Handy–Bessis bounds for a symmetric top in the potential cos²θ − 2 cos⁶θ, with M = 2 and K = 1

A symmetric top, whose axis is at an angle θ to a field, has H = J² + V with V = cos²θ − 2 cos⁶θ. Energies are in units of the rotational constant B, and leave out the constant (A − B)K². The angular momentum is M = 2 about the field and K = 1 about the axis, and J is not truncated. Bound the lowest level of this sector, E₀.

Bounds, including derived ones, are rounded outwards (lower ones down, upper ones up). Widths come from the printed numbers.

Let z = cos θ, with a prime for d/dz. The lowest state has no node, so μₜ = ∫zᵗ Gψ dz, with G = (1 − z)^(1/2) (1 + z)^(3/2), are the moments of a positive measure. For a test function Gh, (H − E)Gh = GR with
  R = (z² − 1)h″ + (6z − 2)h′ + (−2z⁶ + z² + 6 − E)h.
At E = E₀, ∫GRψ dz = 0. Taking h = zᵗ gives
  −2μₜ₊₆ + μₜ₊₂ + [(t + 2)(t + 3) − E]μₜ − 2tμₜ₋₁ − t(t − 1)μₜ₋₂ = 0
With μ₀ = 1, in terms of E, μ₁, μ₂, μ₃, μ₄ and μ₅,
  μ₆ = 3 − 0.5E + 0.5μ₂
  μ₇ = −1 + 6μ₁ − 0.5Eμ₁ + 0.5μ₃
  μ₈ = −1 − 2μ₁ + 10μ₂ − 0.5Eμ₂ + 0.5μ₄
  μ₉ = −3μ₁ − 3μ₂ + 15μ₃ − 0.5Eμ₃ + 0.5μ₅

Their Hankel matrix must be positive, also when weighted by 1 − z². For instance,
  μ₄μ₆ − μ₅² = 3μ₄ − 0.5Eμ₄ + 0.5μ₂μ₄ − μ₅² ≥ 0
Where that fails, some h has R > 0, which the integral above forbids at E₀. At E = 4.9,
  h = 1
  h′ = 0
  h″ = 0
  R = −2z⁶ + z² + 1.1
R is positive for −1 < z < 1. As h > 0 too, the local energy E + R/h exceeds E, and E₀ > 4.9 (Barta).
At E = 6.04,
  h = z⁴ − 0.4z² − 0.2z + 10.6
  h′ = 4z³ − 0.8z − 0.2
  h″ = 12z² − 0.8
  R = −2z¹⁰ + 0.8z⁸ + 0.4z⁷ − 20.2z⁶ + 35.56z⁴ − 8.2z³ − 6.984z² + 0.408z + 0.776
R is positive for −1 < z < 1, with minimum 0.091 at z ≈ 0.454. Also h > 0, so E₀ > 6.04.
At E = 6.3,
  h = −1
  h′ = 0
  h″ = 0
  R = 2z⁶ − z² + 0.3
R is positive for −1 < z < 1, with minimum 0.028 at z ≈ ±0.639. Here h < 0, so the local energy E + R/h is below E, and E₀ < 6.3.
At E = 6.26,
  h = z² − 50
  h′ = 2z
  h″ = 2
  R = −2z⁸ + 100z⁶ + z⁴ − 36.26z² − 4z + 11
R is positive for −1 < z < 1, with minimum 0.31 at z ≈ 0.601. Here h < 0, so the local energy E + R/h is below E, and E₀ < 6.26.
The table has the best bounds found as more moments are used, each with an exactly checked h. Diagonalization guides the search for E. The interval's width is relative to the first excitation energy in this sector, E₁ − E₀ ≈ 5.97.

moments up to | matrix size | E₀ | width | seconds
z⁶ | 4 | [4.9, 6.28] | 0.23 | 0.02
z⁸ | 5 | [5.77, 6.22] | 0.075 | 0.03
z¹⁰ | 6 | [6.061, 6.133] | 0.012 | 0.03
z¹² | 7 | [6.1061, 6.1082] | 3.5×10⁻⁴ | 0.03
z¹⁴ | 8 | [6.10722, 6.10770] | 8.0×10⁻⁵ | 0.04
z¹⁶ | 9 | [6.107476, 6.107511] | 5.9×10⁻⁶ | 0.05
z²⁰ | 11 | [6.10749514, 6.10749527] | 2.2×10⁻⁸ | 0.08

With moments up to z⁸: without the matrix weighted by 1 − z², only E₀ ≤ 6.28 is found.

Perturbation theory about the free top multiplies its lowest state by 1 + h₁ + h₂ + …, with
  h₁ = (−145z − 480z² + 175z³ + 315z⁴ + 84z⁵ + 350z⁶)/11550
At order 6 the energy term is below 10⁻⁹ in size, and is left out. Its partial sums, of the terms as rounded, compare with the best bounds on E₀ as follows.

order | energy term | sum | (sum − nearer bound)/(E₁ − E₀)
0 and 1 | 1411/231 ≈ 6.108225108 | 6.108225108 | 1.2×10⁻⁴
2 | ≈ −0.000725633 | 6.107499475 | 7.0×10⁻⁷
3 | ≈ −0.000004151 | 6.107495324 | 9.0×10⁻⁹
4 | ≈ −0.000000112 | 6.107495212 | inside the bounds
5 | ≈ −0.000000003 | 6.107495209 | inside the bounds

Let E* be the lowest level for M = 3. With test functions (1 − z) (1 + z)² h,
  R = (z² − 1)h″ + (8z − 2)h′ + (−2z⁶ + z² + 12 − E)h
  −2μₜ₊₆ + μₜ₊₂ + [(t + 3)(t + 4) − E]μₜ − 2tμₜ₋₁ − t(t − 1)μₜ₋₂ = 0
  μ₆ = 6 − 0.5E + 0.5μ₂
  μ₇ = −1 + 10μ₁ − 0.5Eμ₁ + 0.5μ₃
  μ₈ = −1 − 2μ₁ + 15μ₂ − 0.5Eμ₂ + 0.5μ₄
At E = 11.7,
  h = z² + 10
  h′ = 2z
  h″ = 2
  R = −2z⁸ − 20z⁶ + z⁴ + 28.3z² − 4z + 1
R is positive for −1 < z < 1, with minimum 0.86 at z ≈ 0.0707. Also h > 0, so E* > 11.7.
At E = 12.3,
  h = −1
  h′ = 0
  h″ = 0
  R = 2z⁶ − z² + 0.3
R is positive for −1 < z < 1, with minimum 0.028 at z ≈ ±0.639. Here h < 0, so the local energy E + R/h is below E, and E* < 12.3.
Moments up to z²⁰ put E* in [12.10785867, 12.10785872], and E* − E₀ in [6.00036340, 6.00036358].